Exactly solvable pieces for the SU(3) Heisenberg model on the hyperkagome lattice

SU(3) spins, each with three colours, sit on the infinite hyperkagome lattice (corner-sharing triangles in three dimensions). Its 3D cell has six sites (A1 to A6), and A4(0,1,0) is A4 shifted by (0,1,0) cells. Each cell's twelve bonds are equivalent, with J = 1: A1–A2, A1–A3, A1–A4, A1–A5, A2–A4(0,1,0), A2–A5, A2–A6(1,1,0), A3–A4, A3–A5(0,0,1), A3–A6, A4–A6(1,0,0), A5–A6(0,0,−1).
H = Σ J Pᵢⱼ counts each bond once, and Pᵢⱼ swaps two sites' colours. Bound the ground-state energy per site, e.

Decimal bounds are rounded outwards (lower ones down, upper ones up). Gaps and percentages come from the printed numbers.

Let p be the mean of ⟨P⟩ over the bonds. There are 2 bonds per site, so e = 2p. An operator inequality on a small piece, averaged over its symmetry copies, constrains p in any state. Minimizing e under such constraints gives a lower bound. A piece's sites are numbered as listed. The sum C of all swaps within a set equals Σ (column − row) over the boxes of its Young diagram, which has at most three rows, and subsets' diagrams combine by the Littlewood–Richardson rule. Diagrams are given by row lengths, in the order of the C terms.

Single bonds allow −1 ≤ p ≤ 1, so e ≥ −2, with the optimum p = −1.

Stars.
(a) On the four-arm star {A1, A2, A3, A4, A5}, P₁₂+P₁₃+P₁₄+P₁₅ = C(1…5) − C(2…5) has minimum −2, at [2,2,1] [2,2] (C = −2, 0) and [3,1,1] [3,1] (C = 0, 2), and next −1, at [4,1] [4] (C = 5, 6). Its four bonds give 4p ≥ −2, which the last optimum's −4 violates.
By (a), e = (1/2)(4p) ≥ −1, now at p = −1/2.

Simplices gain nothing, as p = −1/2 still satisfies the one inequality kept for these pieces: 3p ≥ −3, from equal weights on the triangle {A1, A2, A5}.

Pieces with weighted inner bonds gain nothing, as p = −1/2 still satisfies both inequalities kept for these pieces: −3p ≥ −3, from weights 1 (2–3) and −2 (1–2, 1–3) on the triangle {A1, A2, A5}; and 3p ≥ −3, from weights 2 (1–2, 1–3) and −1 (2–3) on the triangle {A1, A2, A5}.

Trial states give upper bounds.
A group of n sites, antisymmetrized in n colours, has P = −1 inside. Between groups of n and m sites with s colours in common, ⟨P⟩ = s/(nm).
Colour {A1, A4} with 1,2, {A2, A5} with 1,3 and {A3, A6} with 2,3, and repeat in every cell. Then p = (3 × (−1) + 9 × 1/4)/12 = −1/16, so e ≤ −1/8 = −0.125.
Colour {A1, A2, A5} with 1,2,3, {A3, A6, A5(0,0,1)} with 1,2,3, {A4, A2(0,−1,0), A6(1,0,0)} with 1,2,3 and {A1(0,0,1), A3(0,0,1), A4(0,0,1)} with 1,2,3, and repeat by (1,1,0), (1,0,1) and (0,1,1). Then p = (12 × (−1) + 12 × 1/3)/24 = −1/3, so e ≤ −2/3 < −0.6666.
Random colours have e = 2/3, and the second state gains 4/3 on that.

Each row keeps the pieces above it, except in the last column. Gaps run from the exact fractions above to the −2/3 of the second state, relative to that gain.
pieces added | inequalities kept for these pieces (the strongest for each left side) | e ≥ | gap | e ≥ from these and single bonds
single bonds | 2 | −2.0000 | 100% | −2.0000
stars | 1 | −1.0000 | 25% | −1.0000
simplices | 1 | −1.0000 | 25% | −2.0000
pieces with weighted inner bonds | 2 | −1.0000 | 25% | −2.0000

So −1.0000 ≤ e ≤ −0.6666.

With unweighted pieces alone, the bound depends on the number of colours as follows:
colours | inequalities that decide | e ≥
2 | 3p ≥ 0 (triangle) | 0
3 | 4p ≥ −2 (four-arm star) | −1
4 | 4p ≥ −3 (four-arm star) | −3/2
5, 6 or 8 | p ≥ −1 (bond) | −2